Three lower bounds compared for a linear-plus-quadratic potential on the line

(a) A particle on the line has H = −d²/dx² + V with V = 2x² + |x| (ħ²/2m = 1). E₀ is its lowest energy among odd states. Bound E₀ by a solvable potential, by a factorization and by Temple's inequality.
(b) As in (a), with V = 4x² + |x|.

Bounds are rounded outwards (lower ones down, upper ones up), and energy variances are rounded up. Gaps, percentages and ratios of misses come from the rounded numbers as printed.

(a) Writing ψ = xf(|x|) makes f a radial function in 3 dimensions, with ∇²f = f″ + 2f′/x and weight x². Below, x stands for |x|.

The isotonic potential V₀ = 49x²/25 − 9/(100x²) has levels eₙ = (7/5)(4n + 14/5). Since
  x²(V − V₀ − 5/6) = x⁴/25 + x³ − 5x²/6 + 9/100 = x(x − 1/2)²(x/25 + 26/25) + (59/300)(x − 39/59)² + 6/1475 ≥ 0
min–max gives E₀ ≥ 98/25 + 5/6 = 713/150.

For real W(x), integrating ‖f′ + Wf‖² by parts gives H = A†A + U, with A = d/dx + W and U = V + div W − W², where div W = W′ + 2W/x (it is enough to treat f that vanish near x = 0). As A†A ≥ 0, E₀ ≥ inf U, and a number lies under U if the difference can be written with no negative term. With W = bx + a, U = (2 − b²)x² + (1 − 2ab)x + 3b − a² + 2a/x, and inf U is largest near a = 0.164 and b = 1.41. For W = 7x/5 + 1/5,
  div W = 21/5 + 2/(5x) and W² = 49x²/25 + 14x/25 + 1/25
  U = x²/25 + 11x/25 + 104/25 + 2/(5x)
  x(U − 201/40) = x³/25 + 11x²/25 − 173x/200 + 2/5 = (x − 1)²(x/25 + 173/800) + (243/800)(x − 7/9)² ≥ 0
so E₀ ≥ 201/40 > 5.02.

Let E₁ be the next level in this sector. The isotonic potential V₀ = 49x²/25 − 4/(25x²) has levels eₙ = (7/5)(4n + 13/5). Since
  x²(V − V₀ − 1) = x⁴/25 + x³ − x² + 4/25 = (x − 2/3)²(x²/25 + 79x/75 + 9/25) + 2x²/75 + 8x/675 ≥ 0
min–max gives E₁ ≥ 231/25 + 1 = 256/25 > 10. If E₁ ≥ ρ, then (H − E₀)(H − ρ) ≥ 0, so a state of mean energy η < ρ and variance σ² gives Temple's bounds η − σ²/(ρ − η) ≤ E₀ ≤ η.

For f = (1 + 5x/2)φ with φ = e^(−5x/2), (H − 5)f = (5x³ + 9x²/2 − 217x/8 + 55/4)φ. Averaging over the normalized φ², ⟨xⁿ⁺¹⟩/⟨xⁿ⟩ = (n + 3)/5, so ⟨x⟩ = 3/5, ⟨x²⟩ = 12/25, ⟨x³⟩ = 12/25, ⟨x⁴⟩ = 72/125, ⟨x⁵⟩ = 504/625 and ⟨x⁶⟩ = 4032/3125. Then
  ‖f‖² = ⟨25x²/4 + 5x + 1⟩ = 3 + 3 + 1 = 7
  (f, (H − 5)f) = ⟨25x⁴/2 + 65x³/4 − 1013x²/16 + 29x/4 + 55/4⟩ = 36/5 + 39/5 − 3039/100 + 87/20 + 55/4 = 271/100
  ‖(H − 5)f‖² = ⟨25x⁶ + 45x⁵ − 251x⁴ − 853x³/8 + 55009x²/64 − 11935x/16 + 3025/16⟩ = 4032/125 + 4536/125 − 18072/125 − 2559/50 + 165027/400 − 7161/16 + 3025/16 = 53711/2000
so η = 5 + (271/100)/7 = 3771/700 and σ² = (53711/2000)/7 − (271/700)² < 3.69. Thus E₀ ≥ 3771/700 − 3.69/(10 − 3771/700) > 4.58.

So 5.02 ≤ E₀ ≤ 5.39, a gap of 7.2% of the height above the bottom of the well. Numerically (uncertified) E₀ ≈ 5.166. On the same scale the lower bounds 4.75, 5.02 and 4.58 miss it by 8.1%, 2.8% and 11%, and the upper by 4.3%. Here the factorization comes 0.416/0.146 ≈ 2.8 times closer than the solvable potential.

(b) The isotonic potential V₀ = 4x² − 9/(100x²) has levels eₙ = 2(4n + 14/5). Since
  x²(V − V₀ − 21/25) = x³ − 21x²/25 + 9/100 = x(x − 3/5)² + (9/25)(x − 1/2)² ≥ 0
min–max gives E₀ ≥ 28/5 + 21/25 = 161/25.

With W = bx + a, U = (4 − b²)x² + (1 − 2ab)x + 3b − a² + 2a/x, and inf U is largest near a = 0.120 and b = 2.00. For W = 2x + 1/8,
  div W = 6 + 1/(4x) and W² = 4x² + x/2 + 1/64
  U = x/2 + 383/64 + 1/(4x)
  x(U − 107/16) = x²/2 − 45x/64 + 1/4 = (1/2)(x − 45/64)² + 23/8192 ≥ 0
so E₀ ≥ 107/16 > 6.68.

The harmonic potential V₀ = 4x² has levels eₙ = 2(4n + 3). Since
  V − V₀ = x ≥ 0
min–max gives E₁ ≥ 14.

For f = (1 + 3x)φ with φ = e^(−3x), (H − 7)f = (12x³ + 7x² − 47x + 20)φ. Averaging over the normalized φ², ⟨xⁿ⁺¹⟩/⟨xⁿ⟩ = (n + 3)/6, so ⟨x⟩ = 1/2, ⟨x²⟩ = 1/3, ⟨x³⟩ = 5/18, ⟨x⁴⟩ = 5/18, ⟨x⁵⟩ = 35/108 and ⟨x⁶⟩ = 35/81. Then
  ‖f‖² = ⟨9x² + 6x + 1⟩ = 3 + 3 + 1 = 7
  (f, (H − 7)f) = ⟨36x⁴ + 33x³ − 134x² + 13x + 20⟩ = 10 + 55/6 − 134/3 + 13/2 + 20 = 1
  ‖(H − 7)f‖² = ⟨144x⁶ + 168x⁵ − 1079x⁴ − 178x³ + 2489x² − 1880x + 400⟩ = 560/9 + 490/9 − 5395/18 − 445/9 + 2489/3 − 940 + 400 = 343/6
so η = 7 + 1/7 = 50/7 and σ² = (343/6)/7 − (1/7)² = 2395/294. Thus E₀ ≥ 50/7 − (2395/294)/(14 − 50/7) = 1715/288 > 5.95.

So 6.68 ≤ E₀ ≤ 7.15, a gap of 6.9% of the height above the bottom of the well. Numerically (uncertified) E₀ ≈ 6.785. On the same scale the lower bounds 6.44, 6.68 and 5.95 miss it by 5.1%, 1.5% and 12%, and the upper by 5.4%. Here the factorization comes 0.345/0.105 ≈ 3.3 times closer than the solvable potential.